Temple's inequality for a quadratic-plus-quartic potential in five dimensions

(a) A particle in five dimensions has H = −∇² + V with V = 4r⁴ − 9r² (ħ²/2m = 1). E₀ is its lowest energy. Enclose E₀ from the mean and variance of H in simple states, with a proved bound on the next level.
(b) As in (a), with V = 9r⁴ − 9r².

Bounds are rounded outwards (lower ones down, upper ones up), and energy variances are rounded up. Gaps and percentages come from the rounded numbers as printed.

(a) The ground state has no node, so work among radial states. Here ∇²ψ = ψ″ + 4ψ′/r, with weight r⁴.

Let E₁ be the next level in this sector. The harmonic potential V₀ = 4r² has levels eₙ = 2(4n + 5). Since
  V − V₀ + 53/5 = 4r⁴ − 13r² + 53/5 = 4(r² − 13/8)² + 3/80 ≥ 0
min–max gives E₁ ≥ 18 − 53/5 = 37/5.

If E₁ ≥ ρ, then (H − E₀)(H − ρ) ≥ 0, so a state of mean energy η < ρ and variance σ² gives Temple's bounds η − σ²/(ρ − η) ≤ E₀ ≤ η. Take ρ = 37/5.

For ψ = φ = e^(−5r²/4), (H − 25/2)ψ = (4r⁴ − 61r²/4)φ. Averaging over the normalized φ², ⟨rⁿ⁺²⟩/⟨rⁿ⟩ = (n + 5)/5, so ⟨r²⟩ = 1, ⟨r⁴⟩ = 7/5, ⟨r⁶⟩ = 63/25 and ⟨r⁸⟩ = 693/125. Then
  (ψ, (H − 25/2)ψ) = ⟨4r⁴ − 61r²/4⟩ = 28/5 − 61/4 = −193/20
  ‖(H − 25/2)ψ‖² = ⟨16r⁸ − 122r⁶ + 3721r⁴/16⟩ = 11088/125 − 7686/25 + 26047/80 = 213703/2000
so η = 25/2 − 193/20 = 57/20 and σ² = 213703/2000 − (193/20)² < 13.8. Thus E₀ ≥ 57/20 − 13.8/(37/5 − 57/20) = −333/1820 > −0.19.

For ψ = (1 + 2r²)φ with φ = e^(−3r²/2), (H − 2)ψ = (8r⁶ − 32r⁴ + 32r² − 7)φ. Averaging over the normalized φ², ⟨rⁿ⁺²⟩/⟨rⁿ⟩ = (n + 5)/6, so ⟨r²⟩ = 5/6, ⟨r⁴⟩ = 35/36, ⟨r⁶⟩ = 35/24, ⟨r⁸⟩ = 385/144, ⟨r¹⁰⟩ = 5005/864 and ⟨r¹²⟩ = 25025/1728. Then
  ‖ψ‖² = ⟨4r⁴ + 4r² + 1⟩ = 35/9 + 10/3 + 1 = 74/9
  (ψ, (H − 2)ψ) = ⟨16r⁸ − 56r⁶ + 32r⁴ + 18r² − 7⟩ = 385/9 − 245/3 + 280/9 + 15 − 7 = 2/9
  ‖(H − 2)ψ‖² = ⟨64r¹² − 512r¹⁰ + 1536r⁸ − 2160r⁶ + 1472r⁴ − 448r² + 49⟩ = 25025/27 − 80080/27 + 12320/3 − 3150 + 12880/9 − 1120/3 + 49 = 658/27
so η = 2 + (2/9)/(74/9) = 75/37 and σ² = (658/27)/(74/9) − (1/37)² < 2.97. Thus E₀ ≥ 75/37 − 2.97/(37/5 − 75/37) > 1.47.

So 1.47 ≤ E₀ ≤ 2.03, a gap of 8.0% of the zero-point energy (7.01). Numerically (uncertified) E₀ ≈ 1.951. On the same scale the lower bounds −0.19 and 1.47 miss it by 31% and 6.9%, and the upper bounds 2.85 and 2.03 by 13% and 1.1%. Weinstein's η − σ, which is first order in σ, gives only E₀ ≥ 0.30 for the last state.

(b) The harmonic potential V₀ = 16r² has levels eₙ = 4(4n + 5). Since
  V − V₀ + 139/8 = 9r⁴ − 25r² + 139/8 = 9(r² − 25/18)² + 1/72 ≥ 0
min–max gives E₁ ≥ 36 − 139/8 = 149/8.

Take ρ = 149/8.

For ψ = φ = e^(−7r²/4), (H − 35/2)ψ = (9r⁴ − 85r²/4)φ. Averaging over the normalized φ², ⟨rⁿ⁺²⟩/⟨rⁿ⟩ = (n + 5)/7, so ⟨r²⟩ = 5/7, ⟨r⁴⟩ = 5/7, ⟨r⁶⟩ = 45/49 and ⟨r⁸⟩ = 495/343. Then
  (ψ, (H − 35/2)ψ) = ⟨9r⁴ − 85r²/4⟩ = 45/7 − 425/28 = −35/4
  ‖(H − 35/2)ψ‖² = ⟨81r⁸ − 765r⁶/2 + 7225r⁴/16⟩ = 40095/343 − 34425/98 + 36125/112 = 483845/5488
so η = 35/2 − 35/4 = 35/4 and σ² = 483845/5488 − (35/4)² < 11.7. Thus E₀ ≥ 35/4 − 11.7/(149/8 − 35/4) = 11953/1580 > 7.565.

For ψ = (1 + 3r²/2)φ with φ = e^(−9r²/4), (H − 8)ψ = (27r⁶/2 − 279r⁴/8 + 39r²/2 − 1/2)φ. Averaging over the normalized φ², ⟨rⁿ⁺²⟩/⟨rⁿ⟩ = (n + 5)/9, so ⟨r²⟩ = 5/9, ⟨r⁴⟩ = 35/81, ⟨r⁶⟩ = 35/81, ⟨r⁸⟩ = 385/729, ⟨r¹⁰⟩ = 5005/6561 and ⟨r¹²⟩ = 25025/19683. Then
  ‖ψ‖² = ⟨9r⁴/4 + 3r² + 1⟩ = 35/36 + 5/3 + 1 = 131/36
  (ψ, (H − 8)ψ) = ⟨81r⁸/4 − 621r⁶/16 − 45r⁴/8 + 75r²/4 − 1/2⟩ = 385/36 − 805/48 − 175/72 + 125/12 − 1/2 = 203/144
  ‖(H − 8)ψ‖² = ⟨729r¹²/4 − 7533r¹⁰/8 + 111537r⁸/64 − 10989r⁶/8 + 3321r⁴/8 − 39r²/2 + 1/4⟩ = 25025/108 − 155155/216 + 58905/64 − 14245/24 + 1435/8 − 65/6 + 1/4 = 5209/576
so η = 8 + (203/144)/(131/36) = 4395/524 and σ² = (5209/576)/(131/36) − (203/524)² < 2.34. Thus E₀ ≥ 4395/524 − 2.34/(149/8 − 4395/524) > 8.158.

So 8.158 ≤ E₀ ≤ 8.388, a gap of 2.2% of the zero-point energy (10.6). Numerically (uncertified) E₀ ≈ 8.3206. On the same scale the lower bounds 7.565 and 8.158 miss it by 7.1% and 1.5%, and the upper bounds 8.750 and 8.388 by 4.1% and 0.64%. Weinstein's η − σ, which is first order in σ, gives only E₀ ≥ 6.857 for the last state.